Strictly correlated electrons in Sr⁸⁺ 1s² (2s,2p)⁸ (3s,3p)⁸ 3d¹⁰ (4s,4p)²

In the continuum and atomic units, Sr⁸⁺ is given a spherical model density ρ by Slater's rules, with ζ rounded to two decimals. Each shell's radial distribution is ∝ r²ⁿ exp(−2ζr): 1s² has n = 1, ζ = 38 − 0.3 = 37.7; (2s,2p)⁸ has n = 2, ζ = (38 − 7·0.35 − 2·0.85)/2 → 16.93; (3s,3p)⁸ has n = 3, ζ = (38 − 7·0.35 − 8·0.85 − 2)/3 → 8.92; 3d¹⁰ has n = 3, ζ = (38 − 9·0.35 − 18)/3 → 5.62; (4s,4p)² has n = 3.7, ζ = (38 − 0.35 − 18·0.85 − 10)/3.7 → 3.34. Pairs at distance d repel with w = 1/d. V is the least mean repulsion of any plan, a joint distribution of the 30 positions with density ρ.

Bounds on V and on integrals are rounded outwards (lower ones down, upper ones up), and percentages come from the printed numbers unless stated otherwise. The tangent's constant term is rounded down, and Lieb and Oxford's integral is replaced by an upper bound.

Per electron, the shells have
shell | ⟨1/r⟩ | ⟨r⟩ | ⟨r²⟩ | mean 1/d with itself and later shells
1s | 37.7 | 0.0398 | 0.00211 | 23.56, 8.279, 2.973, 1.873, 0.9027
2sp | 8.46 | 0.148 | 0.0262 | 6.150, 2.911, 1.866, 0.9027
3sp | 2.97 | 0.392 | 0.176 | 2.303, 1.715, 0.8980
3d | 1.87 | 0.623 | 0.443 | 1.451, 0.8738
4sp | 0.903 | 1.26 | 1.77 | 0.7186
The Hartree energy is U = ½∬ρρ/d ≈ 2·23.56 + 16·8.279 + 16·2.973 + 20·1.873 + 4·0.9027 + 32·6.150 + 64·2.911 + 80·1.866 + 16·0.9027 + 32·2.303 + 80·1.715 + 16·0.8980 + 50·1.451 + 20·0.8738 + 2·0.7186 ≈ 1132. The unrounded terms give 1131.762, which is used below.

For a closed-form bound, project each position stereographically to a unit vector X in four dimensions, with r = 0.21 on the equator. Then 1/d = cc′/|X − X′| for c² = 0.42/(0.0441 + r²). By its tangent in |X − X′|² near 1.45², 1/|X − X′| is at least 0.7064 + 0.328 X·X′. The pair sums are squares of Σc and ΣcX less self-terms, and a mean square is at least the squared mean. With ∫ρc ≥ 50.72, ∫ρc² ≤ 105.0 and |∫ρcX| ≥ 0.92, this gives V ≥ ½[0.7064(50.72² − 105.0) + 0.328(0.92² − 105.0)] ≥ 854.

Lieb and Oxford's inequality gives V ≥ U − 1.68∫ρ^(4/3) ≥ U − 1.68·123.3 ≥ 924.

Upper bounds. The mean number N(r) within r is 1, 2, … at r = 0.0341, 0.0575, 0.0802, 0.0999, 0.118, 0.136, 0.155, 0.175, 0.198, 0.223, 0.251, 0.280, 0.309, 0.338, 0.366, 0.393, 0.421, 0.450, 0.480, 0.511, 0.545, 0.582, 0.623, 0.670, 0.724, 0.792, 0.882, 1.02, 1.27. Cut ρ into 3000 thin shells of equal weight, deal them into 100 equally likely configurations, optimize each one's angles and rotate it at random. Placing electrons at N(r) = t, 1 + t, 2 + t, … for 0 < t < 1 gives V ≤ 961.96, the zigzag t, 2 − t, 2 + t, 4 − t, 4 + t, … gives 960.28, and annealing the deal gives 959.99 (31 s).

Lower bounds. Suppose w ≥ g = u(r) + u(r′) + Σ_{l≤L} K_l(r, r′) P_l(cos θ) at all radii and mutual angles θ, where each kernel K_l is positive semidefinite. Summed over all pairs and self-pairs, its term is a sum of squared multipole moments, which average at least those of ρ (zero for l > 0). So V ≥ 29∫ρu + ½∬ρρK₀ − ½Σ∫ρK_l(r, r). A semidefinite program finds g in 22 radial splines, and interval arithmetic checks it everywhere, lowering it slightly where needed. Gaps to the best plan are relative to U − V ≈ 172:
L | unknowns | V ≥ | gap | time | g at r = r′ = 0.37
0 | 253 | 736.80 | 130% | 10 s | 1.35
1 | 506 | 914.61 | 26% | 20 s | 1.91 + 0.84 cos θ
2 | 759 | 945.48 | 8.4% | 23 s | 2.08 + 1.12 cos θ + 0.39 P₂
3 | 1012 | 956.82 | 1.8% | 31 s | 2.20 + 1.34 cos θ + 0.65 P₂ + 0.24 P₃
4 | 1265 | 958.86 | 0.66% | 35 s | 2.25 + 1.43 cos θ + 0.78 P₂ + 0.33 P₃ + 0.09 P₄
6 | 1771 | 959.19 | 0.47% | 53 s | 2.27 + 1.48 cos θ + 0.83 P₂ + 0.39 P₃ + 0.14 P₄ + 0.03 P₅
8 | 2277 | 959.24 | 0.44% | 72 s | 2.27 + 1.48 cos θ + 0.84 P₂ + 0.39 P₃ + 0.14 P₄ + 0.03 P₅
Terms of g under 0.005 in size are left out.

So 959.24 ≤ V ≤ 959.99, and rounding outwards, −172.53 ≤ V − U ≤ −171.77. What follows is uncertified. In the best plan, multipole fluctuations account for 3% of the unrounded gap (l = 1), 5% (l = 2), 5% (l = 3), 5% (l = 4), 4% (l = 5), 2% (l = 6) and 2% (l = 7). The rest is any other l, w − g on the plan's pairs, and discretization. The point-charge-plus-continuum model of V − U, −1.451∫ρ^(4/3) + 0.005317∫|∇ρ|²/ρ^(4/3) ≈ −178.70 + 6.79 = −171.91, lies inside that bracket.

The bound's derivative approximates the Kantorovich potential v = δV/δρ; a trap −v would balance the repulsion. The last three columns are averages over the best plan, for an electron at r and for the count within r:
r | N(r) | ρ | v − v(1.8) | r² × outward force | distance to nearest neighbour | count's variance
0.015 | 0.21 | 11168 | 122 | 0.05 | 0.067 | 0.2
0.025 | 0.60 | 5496 | 120 | 0.20 | 0.063 | 0.2
0.096 | 3.80 | 455 | 93.4 | 2.99 | 0.096 | 0.3
0.15 | 6.76 | 186 | 78.3 | 5.47 | 0.13 | 0.4
0.23 | 10.24 | 55 | 62.2 | 8.79 | 0.19 | 0.7
0.32 | 13.37 | 27 | 49.6 | 12.06 | 0.25 | 0.9
0.41 | 16.59 | 17 | 40.4 | 15.08 | 0.32 | 0.7
0.51 | 19.95 | 9.5 | 32.5 | 17.89 | 0.37 | 0.7
0.62 | 22.93 | 4.8 | 25.9 | 20.47 | 0.43 | 1.3
0.81 | 26.22 | 1.5 | 17.6 | 23.49 | 0.55 | 0.6
1.5 | 29.46 | 0.053 | 3.08 | 27.31 | 1.1 | 0.2
1.8 | 29.77 | 0.017 | 0 | 28.12 | 1.4 | 0.2

How closely the rounded series for g follow w at r = r′ = 0.37 (rounded and not yet lowered, they can slightly exceed it):
θ | w | L = 1 | L = 2 | L = 4 | L = 8
15° | 10.35 | 2.72 | 3.51 | 4.66 | 4.88
30° | 5.22 | 2.64 | 3.29 | 4.09 | 4.20
45° | 3.53 | 2.50 | 2.97 | 3.36 | 3.39
60° | 2.70 | 2.33 | 2.59 | 2.70 | 2.70
75° | 2.22 | 2.13 | 2.21 | 2.21 | 2.21
90° | 1.91 | 1.91 | 1.89 | 1.89 | 1.90
105° | 1.70 | 1.69 | 1.63 | 1.69 | 1.70
120° | 1.56 | 1.49 | 1.47 | 1.56 | 1.55
150° | 1.40 | 1.18 | 1.35 | 1.39 | 1.40
180° | 1.35 | 1.07 | 1.35 | 1.36 | 1.35

Each program's dual is a relaxed pair distribution. In any plan 30 + 2⟨Σ_{i<j} P_l(cos θ)⟩ is a mean square, but these distributions need to keep it nonnegative only for l ≤ L:
l | L = 1 | L = 2 | L = 4 | L = 8 | plan
1 | 0.1 | 0.3 | 0.1 | 0.1 | 0.1
2 | −390 | 0.9 | 2.2 | 2.5 | 2.1
3 | 70 | −380 | 2.9 | 2.9 | 3
4 | 332 | 294 | 4 | 7 | 11
5 | −19 | 4 | −96 | 27 | 22
6 | −203 | 270 | 174 | 83 | 80